Diamagnetism and the Landau bound combined

(a) A particle in the plane has H = Π² + V, where Π = p − A and ħ = 2m = 1. The field curl A is B = 8r² − 2, and V = r²/2. Enclose its lowest energy E₀ over all angular momenta.
(b) As in (a), with V = 2r².

Bounds are rounded outwards (lower ones down, upper ones up). Gaps and percentages come from the rounded numbers as printed.

(a) As [Π₁, Π₂] = iB, Π² − B is a square. By the diamagnetic inequality also Π² ≥ div W − W² for any radial field W, with div W = W′ + W/r. Mixing them in shares θ and 1 − θ gives H ≥ U = V + θB + (1 − θ)(div W − W²).

θ = 1 has U = 17r²/2 − 2, and so E₀ ≥ −2.

θ = 0 with W = 2r/3 has
  U = r²/2 + (4/3 − 4r²/9) = r²/18 + 4/3
  U − 4/3 = r²/18 ≥ 0
so E₀ ≥ 4/3 > 1.33.

θ = 1/3 with W = 13r/6 has
  U = r²/2 + (1/3)(8r² − 2) + (2/3)(13/3 − 169r²/36) = r²/27 + 20/9
  U − 20/9 = r²/27 ≥ 0
so E₀ ≥ 20/9 > 2.22.

Upper bound. Take A azimuthal, of size 2r³ − r. Radial states see the potential 4r⁶ − 4r⁴ + 3r²/2. Take ψ = (1 + 2r²)φ with φ = e^(−2r²), so that ψ′/φ = −8r³. Averaging over the normalized φ², ⟨rⁿ⁺²⟩/⟨rⁿ⟩ = (n + 2)/8, so ⟨r²⟩ = 1/4, ⟨r⁴⟩ = 1/8, ⟨r⁶⟩ = 3/32 and ⟨r¹⁰⟩ = 15/128. Then
  norm = ⟨4r⁴ + 4r² + 1⟩ = 1/2 + 1 + 1 = 5/2
  kinetic = ⟨64r⁶⟩ = 6
  potential = ⟨16r¹⁰ − 6r⁶ + 2r⁴ + 3r²/2⟩ = 15/8 − 9/16 + 1/4 + 3/8 = 31/16
and E₀ ≤ (6 + 31/16)/(5/2) = 127/40 < 3.18.

So 2.22 ≤ E₀ ≤ 3.18, a gap of 33% of ⟨Π²⟩ (2.89). Numerically (uncertified) E₀ ≈ 3.114. On the same scale the lower bounds −2.00, 1.33 and 2.22 miss it by 177%, 62% and 31%, and the upper by 2.3%.

(b) θ = 1 has U = 10r² − 2, and so E₀ ≥ −2.

θ = 0 with W = 7r/5 has
  U = 2r² + (14/5 − 49r²/25) = r²/25 + 14/5
  U − 14/5 = r²/25 ≥ 0
so E₀ ≥ 14/5 = 2.8.

θ = 1/4 with W = 23r/10 has
  U = 2r² + (1/4)(8r² − 2) + (3/4)(23/5 − 529r²/100) = 13r²/400 + 59/20
  U − 59/20 = 13r²/400 ≥ 0
so E₀ ≥ 59/20 = 2.95.

Upper bound. Take A azimuthal, of size 2r³ − r. Radial states see the potential 4r⁶ − 4r⁴ + 3r². Take ψ = (1 + 3r²/2)φ with φ = e^(−2r²), so that ψ′/φ = −6r³ − r. Averaging over the normalized φ², ⟨rⁿ⁺²⟩/⟨rⁿ⟩ = (n + 2)/8, so ⟨r²⟩ = 1/4, ⟨r⁴⟩ = 1/8, ⟨r⁶⟩ = 3/32, ⟨r⁸⟩ = 3/32 and ⟨r¹⁰⟩ = 15/128. Then
  norm = ⟨9r⁴/4 + 3r² + 1⟩ = 9/32 + 3/4 + 1 = 65/32
  kinetic = ⟨36r⁶ + 12r⁴ + r²⟩ = 27/8 + 3/2 + 1/4 = 41/8
  potential = ⟨9r¹⁰ + 3r⁸ − 5r⁶/4 + 5r⁴ + 3r²⟩ = 135/128 + 9/32 − 15/128 + 5/8 + 3/4 = 83/32
and E₀ ≤ (41/8 + 83/32)/(65/32) = 19/5 = 3.8.

So 2.95 ≤ E₀ ≤ 3.80, a gap of 29% of ⟨Π²⟩ (2.93). Numerically (uncertified) E₀ ≈ 3.764. On the same scale the lower bounds −2.00, 2.80 and 2.95 miss it by 197%, 33% and 28%, and the upper by 1.2%.